A ground-state mean from energy bounds: the XY model in a field on an open chain of three sites

Each site has a spin ½ with Pauli matrices X, Y, Z, and a string is a product of these. Enclose ⟨O⟩ in any ground state, for
  (a) H = 4X₁X₂ + 4X₂X₃ + 2Y₁Y₂ + 2Y₂Y₃ − Z₁ − 3Z₂ − Z₃
    O = −X₁X₂ − X₂X₃
  (b) H = −3X₁X₂ − 3X₂X₃ + Y₁Y₂ + Y₂Y₃ − 2Z₁ − 4Z₂ − 2Z₃
    O = Z₁ + Z₂ + Z₃
  (c) H = 2X₁X₂ + 2X₂X₃ − Y₁Y₂ − Y₂Y₃ − 2Z₁ − 2Z₂ − 2Z₃
    O = Y₂Y₃

Bounds are rounded outwards (lower ones down, upper ones up). Percentages come from the rounded numbers as printed.

(a) For an upper bound, take the state (unnormalized, with Z = 1 on ↑):
  4|↑↑↓⟩ − 4|↑↓↑⟩ + 4|↓↑↑⟩ − |↓↓↓⟩ on sites 1, 2 and 3, with ⟨Z₁⟩ = ⟨Z₂⟩ = ⟨Z₃⟩ = 15/49, ⟨X₁X₂⟩ = ⟨X₂X₃⟩ = −40/49, ⟨Y₁Y₂⟩ = ⟨Y₂Y₃⟩ = −24/49
This gives ⟨H⟩ = 4·(−40/49) + 4·(−40/49) + 2·(−24/49) + 2·(−24/49) − 15/49 − 3·(15/49) − 15/49 = −491/49 ≤ −10.0204.

If K = H + λO has ⟨K⟩ ≥ L in every state, then in a ground state λ⟨O⟩ is at least L minus the trial energy.

For λ = 3, K = X₁X₂ + X₂X₃ + 2Y₁Y₂ + 2Y₂Y₃ − Z₁ − 3Z₂ − Z₃. On any set of mutually anticommuting strings P, Σ⟨P⟩² ≤ 1, because the operator Σ⟨P⟩P has the mean Σ⟨P⟩² and squares to that same number. These inequalities can be added with weights. The weighted sets
  1 × {Y₁Y₂, Z₁}
  2 × {X₂X₃, Y₁Y₂, Z₂}
  2 × {X₁X₂, Y₂Y₃, Z₂}
  1 × {Y₂Y₃, Z₃}
add up to 2⟨X₁X₂⟩² + 2⟨X₂X₃⟩² + 3⟨Y₁Y₂⟩² + 3⟨Y₂Y₃⟩² + ⟨Z₁⟩² + 4⟨Z₂⟩² + ⟨Z₃⟩² ≤ 6. By Cauchy–Schwarz, with each squared coupling divided by its coefficient in that sum,
  ⟨K⟩² ≤ 6·(1/2 + 1/2 + 4/3 + 4/3 + 1 + 9/4 + 1) = 95/2,
so ⟨O⟩ ≥ (−√(95/2) + 10.0204)/3 ≥ 1.042.

For λ = −4, K = 8X₁X₂ + 8X₂X₃ + 2Y₁Y₂ + 2Y₂Y₃ − Z₁ − 3Z₂ − Z₃. The weighted sets
  1 × {X₁X₂, Z₁}
  3 × {X₂X₃, Y₁Y₂, Z₂}
  1 × {X₂X₃, Z₃}
  3 × {X₁X₂, Y₂Y₃, Z₂}
add up to 4⟨X₁X₂⟩² + 4⟨X₂X₃⟩² + 3⟨Y₁Y₂⟩² + 3⟨Y₂Y₃⟩² + ⟨Z₁⟩² + 6⟨Z₂⟩² + ⟨Z₃⟩² ≤ 8. By Cauchy–Schwarz,
  ⟨K⟩² ≤ 8·(64/4 + 64/4 + 4/3 + 4/3 + 1 + 9/6 + 1) = 916/3,
so ⟨O⟩ ≤ (√(916/3) − 10.0204)/4 ≤ 1.864.

Hence 1.042 ≤ ⟨O⟩ ≤ 1.864, which is 21% of [−2, 2]. Numerically (uncertified) ⟨O⟩ ≈ 1.664.

(b) For an upper bound, take the state:
  7|↑↑↑⟩ + 2|↑↓↓⟩ + |↓↑↓⟩ + 2|↓↓↑⟩ on sites 1, 2 and 3, with ⟨Z₁⟩ = ⟨Z₃⟩ = 24/29, ⟨Z₂⟩ = 21/29, ⟨X₁X₂⟩ = ⟨X₂X₃⟩ = 16/29, ⟨Y₁Y₂⟩ = ⟨Y₂Y₃⟩ = −12/29
This gives ⟨H⟩ = −3·(16/29) − 3·(16/29) − 12/29 − 12/29 − 2·(24/29) − 4·(21/29) − 2·(24/29) = −300/29 ≤ −10.3448.

For λ = 1/2, K = −3X₁X₂ − 3X₂X₃ + Y₁Y₂ + Y₂Y₃ − (3/2)Z₁ − (7/2)Z₂ − (3/2)Z₃. The weighted sets
  3 × {X₁X₂, Z₁}
  4 × {X₂X₃, Y₁Y₂, Z₂}
  3 × {X₂X₃, Z₃}
  4 × {X₁X₂, Y₂Y₃, Z₂}
add up to 7⟨X₁X₂⟩² + 7⟨X₂X₃⟩² + 4⟨Y₁Y₂⟩² + 4⟨Y₂Y₃⟩² + 3⟨Z₁⟩² + 8⟨Z₂⟩² + 3⟨Z₃⟩² ≤ 14. By Cauchy–Schwarz,
  ⟨K⟩² ≤ 14·(9/7 + 9/7 + 1/4 + 1/4 + (9/4)/3 + (49/4)/8 + (9/4)/3) = 1367/16,
so ⟨O⟩ ≥ (−√(1367/16) + 10.3448)/(1/2) ≥ 2.203.

For λ = −1/2, K = −3X₁X₂ − 3X₂X₃ + Y₁Y₂ + Y₂Y₃ − (5/2)Z₁ − (9/2)Z₂ − (5/2)Z₃. The weighted sets
  1 × {X₁X₂, Z₁}
  1 × {X₂X₃, Y₁Y₂, Z₂}
  1 × {X₂X₃, Z₃}
  1 × {X₁X₂, Y₂Y₃, Z₂}
add up to 2⟨X₁X₂⟩² + 2⟨X₂X₃⟩² + ⟨Y₁Y₂⟩² + ⟨Y₂Y₃⟩² + ⟨Z₁⟩² + 2⟨Z₂⟩² + ⟨Z₃⟩² ≤ 4. By Cauchy–Schwarz,
  ⟨K⟩² ≤ 4·(9/2 + 9/2 + 1 + 1 + (25/4)/1 + (81/4)/2 + (25/4)/1) = 269/2,
so ⟨O⟩ ≤ (√(269/2) − 10.3448)/(1/2) ≤ 2.506.

Hence 2.203 ≤ ⟨O⟩ ≤ 2.506, which is 5.1% of [−3, 3]. Numerically ⟨O⟩ ≈ 2.372.

(c) For an upper bound, take the state:
  3|↑↑↑⟩ − |↑↓↓⟩ − |↓↓↑⟩ on sites 1, 2 and 3, with ⟨Z₁⟩ = ⟨Z₃⟩ = 9/11, ⟨Z₂⟩ = 7/11, ⟨X₁X₂⟩ = ⟨X₂X₃⟩ = −6/11, ⟨Y₁Y₂⟩ = ⟨Y₂Y₃⟩ = 6/11
This gives ⟨H⟩ = 2·(−6/11) + 2·(−6/11) − 6/11 − 6/11 − 2·(9/11) − 2·(7/11) − 2·(9/11) = −86/11 ≤ −7.8181.

For λ = 1/2, K = 2X₁X₂ + 2X₂X₃ − Y₁Y₂ − (1/2)Y₂Y₃ − 2Z₁ − 2Z₂ − 2Z₃. The weighted sets
  4 × {X₁X₂, Z₁}
  3 × {X₂X₃, Y₁Y₂, Z₂}
  4 × {X₂X₃, Z₃}
  2 × {X₁X₂, Y₂Y₃, Z₂}
add up to 6⟨X₁X₂⟩² + 7⟨X₂X₃⟩² + 3⟨Y₁Y₂⟩² + 2⟨Y₂Y₃⟩² + 4⟨Z₁⟩² + 5⟨Z₂⟩² + 4⟨Z₃⟩² ≤ 13. By Cauchy–Schwarz,
  ⟨K⟩² ≤ 13·(4/6 + 4/7 + 1/3 + (1/4)/2 + 4/4 + 4/5 + 4/4) = 16367/280,
so ⟨O⟩ ≥ (−√(16367/280) + 86/11)/(1/2) ≥ 0.345.

For λ = −3/2, K = 2X₁X₂ + 2X₂X₃ − Y₁Y₂ − (5/2)Y₂Y₃ − 2Z₁ − 2Z₂ − 2Z₃. The weighted sets
  5 × {X₁X₂, Z₁}
  4 × {X₂X₃, Y₁Y₂, Z₂}
  2 × {X₂X₃, Z₃}
  4 × {X₁X₂, Y₂Y₃, Z₂}
  4 × {Y₂Y₃, Z₃}
add up to 9⟨X₁X₂⟩² + 6⟨X₂X₃⟩² + 4⟨Y₁Y₂⟩² + 8⟨Y₂Y₃⟩² + 5⟨Z₁⟩² + 8⟨Z₂⟩² + 6⟨Z₃⟩² ≤ 19. By Cauchy–Schwarz,
  ⟨K⟩² ≤ 19·(4/9 + 4/6 + 1/4 + (25/4)/8 + 4/5 + 4/8 + 4/6) = 112423/1440,
so ⟨O⟩ ≤ (√(112423/1440) − 86/11)/(3/2) ≤ 0.679.

Hence 0.345 ≤ ⟨O⟩ ≤ 0.679, which is 17% of [−1, 1]. Numerically ⟨O⟩ ≈ 0.486.